Quenched free energy of a disordered three-state Potts ladder

Each site of an infinite two-leg ladder has one of three colours. A step adds a rung, with weight u if its colours agree or v if not, times x for each leg along which the colour repeats. Steps are independently of type A with (u, v) = (1, 4) or B with (u, v) = (4, 1), with probabilities 3/4 and 1/4, and x = 2 throughout. Bound γ = lim ⟨ln Z⟩/N = −βf per step.

Bounds are rounded outwards (lower ones down, upper ones up), as are the least and greatest ratios below. Gaps come from the printed numbers.

The state is the last rung, alike or unlike. From the old state (row) to the new (column), the transfer matrices are A = [6 40; 5 44] and B = [24 10; 20 11].

By Jensen, averaging Z itself bounds γ from above: (3/4)A + (1/4)B = [42 130; 35 143]/4 has the characteristic polynomial 4λ² − 185λ + 364 and top eigenvalue (185 + √28401)/8 ≈ 44.1907, so γ ≤ 3.7886. Multiplying each type's matrix by some c > 0 only adds ⟨ln c⟩ to γ, but can improve this annealed bound (Morita). Annealing shifts the types' frequencies to 0.824 and 0.176, and c = (2, 3) counters that. It gives [108 270; 90 297]/4, with eigenvalue (405 + 9√1641)/8 ≈ 96.1979, and subtracting (3/4) ln 2 + (1/4) ln 3 leaves γ ≤ 3.7719. Such weights on runs of 2, 3 and 4 steps give 3.7716963, 3.7716961 and 3.7716961. From below, ln Z is convex in the entries' logarithms, so each entry may be replaced by its geometric mean: [8.48528 28.2843; 7.07107 31.1127] has eigenvalue 37.9098, and γ ≥ 3.6352.

End the product of matrices with the column e = (1, 1), which doesn't change γ. A step M after the k steps W multiplies Z by a weighted mean of the ratios of WMe's components to We's, whatever came earlier. So the mean logarithms of the least and greatest ratio bound γ.
k = 0: Ae = (46, 49): 46 to 49; Be = (34, 31): 31 to 34. So (3/4) ln 46 + (1/4) ln 31 ≤ γ ≤ (3/4) ln 49 + (1/4) ln 34, or 3.729 ≤ γ ≤ 3.801.
k = 1: AAe = (2236, 2386): 1118/23 to 2386/49; ABe = (1444, 1534): 1534/49 to 722/23; BAe = (1594, 1459): 797/17 to 1459/31; BBe = (1126, 1021): 1021/31 to 563/17. So (9/16) ln(1118/23) + (3/16) ln(1534/49) + (3/16) ln(797/17) + (1/16) ln(1021/31) ≤ γ ≤ (9/16) ln(2386/49) + (3/16) ln(722/23) + (3/16) ln(1459/31) + (1/16) ln(563/17), or 3.7701 ≤ γ ≤ 3.7728.
k = 2: AAAe = (108856, 116164): 48.683 to 48.686; AABe = (70024, 74716): 31.314 to 31.317; ABAe = (67924, 72166): 47.038 to 47.045; ABBe = (47596, 50554): 32.955 to 32.962; BAAe = (77524, 70966): 48.634 to 48.641; BABe = (49996, 45754): 31.359 to 31.366; BBAe = (52846, 47929): 46.932 to 46.944; BBBe = (37234, 33751): 33.056 to 33.068. The unrounded ratios give 3.771641 ≤ γ ≤ 3.771736.
k = 3: AAAAe = (5299696, 5655496): 48.685 to 48.686; AAABe = (3408784, 3637624): 31.314 to 31.315; AABAe = (3294184, 3514924): 47.043 to 47.044; AABBe = (2307736, 2462356): 32.956 to 32.957; ABAAe = (3303784, 3510124): 48.639 to 48.640; ABABe = (2130136, 2263156): 31.360 to 31.361; ABBAe = (2234236, 2373106): 46.941 to 46.943; ABBBe = (1573444, 1671214): 33.057 to 33.059; BAAAe = (3774184, 3454924): 48.684 to 48.685; BAABe = (2427736, 2222356): 31.315 to 31.316; BABAe = (2351836, 2152306): 47.040 to 47.041; BABBe = (1647844, 1508014): 32.959 to 32.960; BBAAe = (2570236, 2331106): 48.636 to 48.637; BBABe = (1657444, 1503214): 31.363 to 31.364; BBBAe = (1747594, 1584139): 46.935 to 46.937; BBBBe = (1231126, 1115941): 33.063 to 33.065. The unrounded ratios give 3.7716940 ≤ γ ≤ 3.7716976.

Gaps are relative to the plain annealed bound's excess over the last row's midpoint, 0.0169.
k | sequences | γ ≥ | γ ≤ | gap | time
3 | 16 | 3.7716940 | 3.7716976 | 0.021% | <0.01 s
4 | 32 | 3.77169601 | 3.77169614 | 0.00077% | <0.01 s
5 | 64 | 3.771696084 | 3.771696089 | 3.0×10⁻⁵% | <0.01 s

The periodic chain AABA grows at 3.7662 per step, below γ. Long pure stretches, with eigenvalues 25 + √561 and (35 + √969)/2, give 3.7886, above γ.